Certifying the spin gap of [3]dendralene in the Pariser–Parr–Pople model

The molecule is C₆H₈, with the SMILES C=CC(=C)C=C. Its six carbons, numbered in that order, have one π orbital each, and the five bonds are 1–2–3–4, 5–6 and 3–5. The Hamiltonian is H = −Σ tᵢⱼhᵢⱼ + U Σ nᵢ↑nᵢ↓ + Σ Vᵢⱼ(nᵢ − 1)(nⱼ − 1), where hᵢⱼ = Σσ (c†ᵢσ cⱼσ + h.c.) hops along a bond. The hopping tᵢⱼ is 2.2 eV on 2–3 and 3–5, and 2.6 eV on the other bonds, with U = 11.26 eV. The geometry is idealized as flat, with bonds of 1.4 Å and 120° angles; 1–2–3–5 and 2–3–5–6 are trans. The last sum has each pair of atoms once. At r Å apart, Vᵢⱼ is Ohno's form U/√(1 + (Ur/14.4)²) rounded to 0.01 eV, which at the shortest distances gives 7.59 eV at 1.40 Å, 5.25 eV at 2.425 Å and 4.68 eV at 2.80 Å.

For six π electrons in this finite lattice model, E(S) is the lowest energy with total spin S. Which spin lies lowest, and by how much?

Bounds are rounded outwards (lower ones down, upper ones up, after a tiny safety margin that can shift even round values). Gaps and percentages come from the rounded numbers.

The Hückel levels are ±4.585, ±2.600 and ±1.474 eV, so six free electrons close a shell below a gap of 2.948 eV. Atom by atom, the frontier orbitals are (0.43, 0.25, −0.35, −0.62, 0.25, 0.43) at −1.474 eV and (0.43, −0.25, −0.35, 0.62, −0.25, 0.43) at 1.474 eV. Atoms 1, 3 and 6 form one sublattice, against three in the other, so Ovchinnikov's rule suggests S = 0.

S | multiplets | free electrons | E(S) ≤ (numerical eigenvector)
0 | 175 | −17.32 | −12.424
1 | 189 | −14.37 | −9.982
2 | 35 | −9.17 | −6.331
3 | 1 | 0.00 | 0.001

The trial states suggest Δ = E(1) − E(0) ≈ 2.442 eV, but a positive lower bound on Δ needs a lower bound on E(1) above −12.424 eV. We minimize ⟨H⟩ over moments for which ⟨A†B⟩ is a positive semidefinite matrix, and verify the dual solution in interval arithmetic. The sector enters as ⟨A†Z⟩ = 0 for Z = Σnᵢ − 6 and the total Sᶻ − S and S⁺, which annihilate a multiplet's top state. Moments are averaged over particle–hole conjugation and the symmetry (1↔6, 2↔5). Rung 0 draws A and B from 1, cᵢσ, nᵢ, nᵢ↑nᵢ↓, cᵢ↑cᵢ↓ and the spins Sᵢ, and each later rung adds a family, all together with adjoints, spin-rotated images and i ↔ j.

rung | added | moments | seconds | E(0) ≥ | E(1) ≥ | Δ ≥ | Δ ≤
0 | – | 45 and 78 | 0.1 | −17.320 | −14.371 | −1.947 | 7.338
1 | nᵢ↓cᵢ↑ on the 6 atoms | 56 and 103 | 0.2 | −13.944 | −11.853 | 0.571 | 3.962
2 | c†c and cc on all 15 pairs (the D, Q and G conditions) | 146 and 334 | 0.8 | −12.467 | −10.024 | 2.400 | 2.485
3 | Sᶻᵢcⱼ↑ + S⁻ᵢcⱼ↓ on the 5 bonds | 166 and 373 | 0.8 | −12.466 | −10.024 | 2.400 | 2.484
4 | nᵢcⱼ↑ on the 5 bonds | 196 and 437 | 1 | −12.453 | −10.019 | 2.405 | 2.471
5 | c†ⱼ↓cᵢ↑cᵢ↓ on the 5 bonds | 236 and 521 | 1.2 | −12.444 | −10.016 | 2.408 | 2.462
6 | Sᶻᵢcₖ↑ + S⁻ᵢcₖ↓ on the 5 pairs i, k two bonds apart | 283 and 635 | 1.9 | −12.441 | −10.013 | 2.411 | 2.459
7 | the spin-½ parts of c†cc, one factor per atom, on the 5 connected triples | 411 and 940 | 5.5 | −12.430 | −9.997 | 2.427 | 2.448

Rung 1 is the first to prove Δ > 0, and the last bracket is 0.86% as wide as the expected gap. For the other spins, rung 0 without the condition on S⁺ gives E(S) ≥ −9.171 eV for all S ≥ 2. So the ground state is a singlet, as the sublattice count suggested, and these bounds put every other spin at least 2.427 eV higher. Here the sectors are small enough for verified Cholesky factorizations of H − E. With the numerical eigenvectors they give −12.4241 ≤ E(0) ≤ −12.4240 eV and −9.9821 ≤ E(1) ≤ −9.9820 eV, so 2.4419 ≤ Δ ≤ 2.4421 eV. The differences of each rung's two lower bounds, 2.091, 2.443, 2.442, 2.434, 2.428, 2.428 and 2.433 eV from rung 1 on, are only estimates. At rung 7, a rotation-invariant mixture with only ⟨S²⟩ ≥ 2 has 411 moments and gives E(1) ≥ −10.614 eV, a loss of 0.617 eV. Keeping Sᶻ = 1 but dropping the condition on S⁺ gives −9.998 eV, a loss of 0.001 eV.

Some uncertified moments at rung 7, beside the symmetry-averaged trial states', are:

moment | S = 0, optimum | S = 0, trial | S = 1, optimum | S = 1, trial
⟨Sᶻ₁⟩ | 0.000 | 0.000 | 0.210 | 0.210
⟨Sᶻ₂⟩ | 0.000 | 0.000 | 0.024 | 0.021
⟨Sᶻ₃⟩ | 0.000 | 0.000 | 0.125 | 0.130
⟨Sᶻ₄⟩ | 0.000 | 0.000 | 0.406 | 0.408
⟨h₁₂⟩ | 1.790 | 1.792 | 1.355 | 1.361
⟨h₂₃⟩ | 0.609 | 0.607 | 1.010 | 1.011
⟨h₃₄⟩ | 1.694 | 1.696 | 0.695 | 0.685
electrons per orbital at −2.600 | 1.942 | 1.942 | 1.833 | 1.836
electrons per orbital at −1.474 | 1.904 | 1.905 | 1.120 | 1.118
electrons per orbital at 1.474 | 0.096 | 0.095 | 0.880 | 0.882
electrons per orbital at 2.600 | 0.058 | 0.058 | 0.167 | 0.164